Quantum bond vibrations in the dianion of acenaphthylene, C₁₂H₈²⁻

In a Su–Schrieffer–Heeger model without Coulomb terms, 14 π electrons in all, each of spin ½, move on 12 carbon atoms, bonded along 1–2–3–4–5–6–7–8–9–10–11–12–3, 1–11, 7–12. The one-electron matrix h has −t on each of the 14 bonds, and each t is the coordinate of its own untruncated oscillator, with the potential (t − 1)²/κ and the quantum ω. In units of an unstrained bond's hopping, κ = 1 and ω = 0.1. Enclose the ground energy E, counted from the free oscillators' zero-point energy.

Bounds are rounded outwards (lower ones down, upper ones up), and both terms of a bond's energy are rounded so as to lower it. The tables' gaps come from the printed numbers.

At t = 1, det(x + h) = (x − 1)(x + 1)(x⁵ + x⁴ − 4x³ − 3x² + 3x + 1)(x⁵ − x⁴ − 8x³ + 7x² + 13x − 9). The occupied Hückel levels are −2.471, −1.688, −1.683, −1.000, −0.831, −0.638, 0.285, which before rounding give −16.050. A Lewis structure that doubles 1–2, 3–12, 4–5, 6–7, 8–9, at t = 2, gives E ≤ −5·3 = −15.

At any geometry the electrons' energy is at least −tr|X| + 2μ, with X = h − μ, and tr|X| ≤ tr(A + XA⁻¹X)/2 for every matrix A > 0. That is quadratic in the t's, so H lies above a set of softened harmonic oscillators. For μ = 0 and a diagonal A, each atom adds −A/2. A bond gains −ct², with c the mean of 1/A on its two atoms, and its ground energy is −c/(1 − κc) + (ω/2)(√(1 − κc) − 1).
A = 2.5, as in McClelland's bound, gives E ≥ −12·1.25 − 14(0.6667 + 0.0113) = −24.492. Better, take A = 2.4 on the eight atoms with two bonds and 2.8 on the four atoms with three bonds:
five bonds of type 2–2: c = 5/12, 1 − κc = 7/12, energy −0.7143 − 0.0119
six bonds of type 2–3: c = 65/168, 1 − κc = 103/168, energy −0.6311 − 0.0109
three bonds of type 3–3: c = 5/14, 1 − κc = 9/14, energy −0.5556 − 0.01
So E ≥ −(8·2.4 + 4·2.8)/2 − 5·0.7262 − 6·0.642 − 3·0.5656 = −24.3798.

From above, relaxing the bonds to t = 1 + κp, with p the bond order, moves the levels to −3.83, −2.69, −2.68, −1.68, −1.26, −0.95, 0.34, at an elastic cost of 4.736. From the unrounded levels, that determinant gives E ≤ −20.762, and mixing in states with one phonon and one electron–hole pair gives E ≤ −20.826 (20 ms). The unrounded levels' HOMO–LUMO gap goes from 0.715 to 1.331. The tables give upper minus lower bound relative to the upper bound's gain over Hückel, here 4.776. The choice A = |X|, with μ at the Fermi level, makes the inequality exact at one geometry. At the relaxed one its diagonal is 2.23, 2.23, 2.55, 2.11, 2.27, 2.09, 2.52, 2.09, 2.27, 2.11, 2.55, 2.49. The first two rows are worked above, and each later bound is a separate certificate with a full matrix A.
A | E ≥ | gap
a number | −24.492 | 77%
by number of bonds | −24.3798 | 74%
|X| with every t ≈ 1.57 | −21.499 | 14%
|X| at the relaxed geometry | −21.043 | 4.5%
optimized (30 ms) | −21.033 | 4.3%

At the relaxed geometry the comparison potential touches the true one and is convex, so for classical nuclei that geometry is the global minimum (to 10⁻⁶ in energy). The optimized A leaves frequencies of 0.43, 0.46, 0.52, 0.55, 0.57, 0.62, 0.63, 0.66, 0.67, 0.69, 0.71, 0.74, 0.75, 0.77 times ω. Against the determinant it loses 0.271, 2.7% of that in the potential's minimum and 97.3% in zero-point energy, while the phonon admixture gains 0.064. Uncertified:
bonds | Hückel p | relaxed t | mean t in the lower bound
1–2 | 0.59 | 1.60 | 1.60
1–11, 2–3 | 0.61 | 1.63 | 1.61
3–4, 10–11 | 0.45 | 1.40 | 1.41
3–12, 11–12 | 0.51 | 1.53 | 1.52
4–5, 9–10 | 0.73 | 1.77 | 1.74
5–6, 8–9 | 0.60 | 1.57 | 1.58
6–7, 7–8 | 0.55 | 1.56 | 1.55
7–12 | 0.53 | 1.50 | 1.49

one change | range of relaxed t | E ≥, relaxed A | E ≥, optimized A | E ≤ | gap
ω = 0.03 | as above | −20.847 | −20.846 | −20.782 | 1.4%
ω = 0.3 | as above | −21.601 | −21.534 | −20.935 | 12%
ω = 0.5 | as above | −22.159 | −22.001 | −21.028 | 20%
ω = 1 | as above | −23.555 | −23.071 | −21.213 | 36%
κ = 0.1 | 1.04 to 1.07 | −16.555 | −16.555 | −16.528 | 5.6%
κ = 0.2 | 1.09 to 1.15 | −17.058 | −17.057 | −17.006 | 5.3%
κ = 0.3 | 1.13 to 1.22 | −17.559 | −17.557 | −17.484 | 5.1%
κ = 1.2 | 1.47 to 1.93 | −22.037 | −22.022 | −21.781 | 4.2%
κ = 1.5 | 1.56 to 2.18 | unstable | −23.510 | −23.216 | 4.1%